21 free fermions in a floor plan of seven rectangles

· A B C
D E · ·
F G · ·

The lettered columns are 3, 3, 2 and 2 wide, and the rows, from the top, 1, 1 and 1 high. Spinless fermions fill the lowest 21 levels λₙ of the continuum −∇² in their union, which has hard walls. Bound each level and the total energy. How evenly do they spread?

Bounds are rounded outwards (lower ones down, upper ones up). Gaps and percentages come from the printed bounds.

With area 19, the Li–Yau bound on the sum is 2π×21²/19 ≥ 145.8. Cutting the region into rectangles, and freeing each side that isn't entirely wall, lowers every level. A rectangle's levels are π² times the sum of (half-waves/length)² along x and y:

piece | size | hard on | levels/π²
AEG | 3×3 | bottom, top | 0 + (1/3)² = 1/9; (1/3)² + (1/3)² = 2/9; 0 + (2/3)² = 4/9; (1/3)² + (2/3)² = 5/9; (2/3)² + (1/3)² = 5/9; (2/3)² + (2/3)² = 8/9; 0 + 1 = 1; (1/3)² + 1 = 10/9; 1 + (1/3)² = 10/9; (2/3)² + 1 = 13/9; 1 + (2/3)² = 13/9; too high: 0 + (4/3)² = 16/9
BC | 4×1 | right, bottom, top | (1/8)² + 1 = 65/64; (3/8)² + 1 = 73/64; (5/8)² + 1 = 89/64; too high: (7/8)² + 1 = 113/64
DF | 3×2 | left, bottom, top | (1/6)² + (1/2)² = 5/18; (1/2)² + (1/2)² = 1/2; (5/6)² + (1/2)² = 17/18; (1/6)² + 1 = 37/36; (1/2)² + 1 = 5/4; (7/6)² + (1/2)² = 29/18; (5/6)² + 1 = 61/36; too high: (1/6)² + (3/2)² = 41/18

Hard partitions raise every level:

piece | size | levels/π²
AEG | 3×3 | (1/3)² + (1/3)² = 2/9; (1/3)² + (2/3)² = 5/9; (2/3)² + (1/3)² = 5/9; (2/3)² + (2/3)² = 8/9; (1/3)² + 1 = 10/9; 1 + (1/3)² = 10/9; (2/3)² + 1 = 13/9; 1 + (2/3)² = 13/9; (1/3)² + (4/3)² = 17/9; (4/3)² + (1/3)² = 17/9; 1 + 1 = 2; too high: (2/3)² + (4/3)² = 20/9
BC | 4×1 | (1/4)² + 1 = 17/16; (1/2)² + 1 = 5/4; (3/4)² + 1 = 25/16; 1 + 1 = 2; too high: (5/4)² + 1 = 41/16
DF | 3×2 | (1/3)² + (1/2)² = 13/36; (2/3)² + (1/2)² = 25/36; (1/3)² + 1 = 10/9; 1 + (1/2)² = 5/4; (2/3)² + 1 = 13/9; 1 + 1 = 2; too high: (4/3)² + (1/2)² = 73/36

Crouzeix–Raviart levels μₙ on triangles of diameter at most h give 1/λₙ ≤ 1/μₙ + (0.1893h)² (Liu). This proves λ₂₃ ≥ 20.3, which lets the Lehmann–Goerisch method turn 22 piecewise polynomial Ritz functions into lower bounds. Level by level, there are four lower bounds and two upper ones:

n | ≥ cut | ≥ enclosing 10×3 box | ≥ Liu | ≥ Lehmann | ≤ Ritz | ≤ partitioned
1 | 1.09 | 1.19 | 1.87 | 1.8868 | 1.8869 | 2.20
2 | 2.19 | 1.49 | 3.08 | 3.0965 | 3.0966 | 3.57
3 | 2.74 | 1.98 | 4.29 | 4.3180 | 4.3181 | 5.49
4 | 4.38 | 2.67 | 5.36 | 5.3938 | 5.3939 | 5.49
5 | 4.93 | 3.56 | 5.98 | 6.0245 | 6.0246 | 6.86
6 | 5.48 | 4.48 | 7.76 | 7.8407 | 7.8408 | 8.78
7 | 5.48 | 4.64 | 8.98 | 9.0839 | 9.0840 | 10.49
8 | 8.77 | 4.78 | 9.93 | 10.0580 | 10.0582 | 10.97
9 | 9.32 | 5.27 | 10.26 | 10.3742 | 10.3744 | 10.97
10 | 9.86 | 5.93 | 10.62 | 10.7543 | 10.7545 | 10.97
11 | 10.02 | 5.96 | 10.92 | 11.0419 | 11.0421 | 12.34
12 | 10.14 | 6.85 | 11.77 | 11.9121 | 11.9122 | 12.34
13 | 10.96 | 7.41 | 12.25 | 12.3953 | 12.3955 | 14.26
14 | 10.96 | 7.93 | 13.09 | 13.2634 | 13.2636 | 14.26
15 | 11.25 | 9.09 | 13.93 | 14.1107 | 14.1109 | 14.26
16 | 12.33 | 9.22 | 14.49 | 14.6886 | 14.6891 | 15.43
17 | 13.72 | 9.96 | 15.41 | 15.6553 | 15.6558 | 18.65
18 | 14.25 | 10.26 | 16.12 | 16.3611 | 16.3624 | 18.65
19 | 14.25 | 10.70 | 17.52 | 17.8036 | 17.8063 | 19.74
20 | 15.90 | 10.75 | 18.27 | 18.6071 | 18.6092 | 19.74
21 | 16.72 | 10.96 | 18.80 | 19.1580 | 19.1644 | 19.74

Below, bracketing sums the cut and partitioned columns, and the finer Liu row and the last row sum theirs. The other rows are separate runs. Rows with a polynomial degree use Lehmann–Goerisch and Ritz, on meshes that are plain or graded towards the re-entrant corners. Liu's totals are compared with the last upper bound.

method | size | total ≥ | total ≤ | gap/upper | time
bracketing | 3 and 3 pieces | 194 | 256 | 24% | –
Liu, h = 0.56 | 582 edges | 194.1 | – | 17% | 0.1 s
Liu, h = 0.14 | 9672 edges | 230.7 | – | 1.3% | 2.2 s
degree 2 | 175 functions | no bound, as Ritz value 22 is 22.47 | 248.3 | – | 20 ms
degree 3 | 415 functions | 221 | 235 | 6.0% | 70 ms
degree 3, graded | 619 functions | 224 | 235 | 4.7% | 0.1 s
degree 5, graded | 2361 functions | 233.827 | 233.844 | 0.0073% | 0.3 s

A uniform gas would have 1.11 particles per unit area. The trial determinant has these densities, uncertified and rounded one by one:

   · 1.10 0.98 0.86
1.07 1.45    ·    ·
1.07 1.09    ·    ·